A Delsarte–Yudin test of 33 mutually unbiased real bases in dimension 64 as a ground state of exp(−2r²) on ℝP⁶³

N = 2112 undirected axes in ℝ⁶⁴ act as classical particles. Two at an angle θ have the distance r = sin θ. The energy E sums exp(−2r²) over all 2229216 pairs, and E₀ is its minimum. The candidate is all 33 mutually unbiased bases that are known to exist here.

Bounds are rounded outwards (lower ones down, upper ones up).

A vector is orthogonal to the 63 others of its basis, and has squared overlap 1/64 with the 2048 in other bases.

With t = cos²θ, a pair has f(t) = exp(2t − 2). The zonal polynomials of ℝP⁶³ are P₁ = (64t − 1)/63, P₂ = (1496t² − 132t + 1)/1365, P₃ = (22848t³ − 4760t² + 204t − 1)/18291, … Decimals are calculated from unrounded values, and then rounded.
t | partners n | f | P₁ | P₂ | P₃
0 | 63 | 0.1353352832 | −1/63 | 1/1365 | −1/18291
1/64 | 2048 | 0.1396312863 | 0 | −17/33280 | 217/3567616
So E/N = ½ Σ n f = 147.2454986. The candidate's structure factors S_k = 1 + Σ n P_k are S₁ = 0, S₂ = 0, S₃ = 1953/1742, so it's a 2-design. Any configuration's S_k are sums of squares, and for h = Σ c_k P_k,
2E/N = 2112c₀ − h(1) + Σ n (f − h) + Σ_(k≥1) c_k S_k.
A bound needs h ≤ f and c₁, c₂, … ≥ 0.

Equality needs h to touch f at each of the candidate's values of t, tangentially except at 0. That takes degree 2, which the design's strength covers. The divided differences of f at 0, 1/64, 1/64 are
order 0: 0.1353352832, 0.1396312863, 0.1396312863
order 1: 0.2749441949, 0.2792625726
order 2: 0.2763761726
Newton's products expand as
t = 1/64 + (63/64) P₁
t(t − 1/64) = 21/45056 + (4977/69632) P₁ + (1365/1496) P₂
So h = 0.1397601015 + 0.2904023883 P₁ + 0.2521747831 P₂. The slack f − h = t(t − 1/64)² f⁽³⁾(ξ)/6 is nonnegative, like every derivative of f.

Hence E₀/N ≥ (2112c₀ − h(1))/2 ≈ (2112 × 0.1397601015 − 0.682337273)/2. Both slack sums vanish exactly on the candidate, so it is a ground state, and 147.245498 ≤ E₀/N ≤ 147.245499. Newton's products have no negative coefficient on P₁, P₂, …, so the proof works for every f with nonnegative derivatives: the candidate is universally optimal in Cohn and Kumar's sense.

Lower degrees give 147.2434 (degree 1, contacts at 0.015).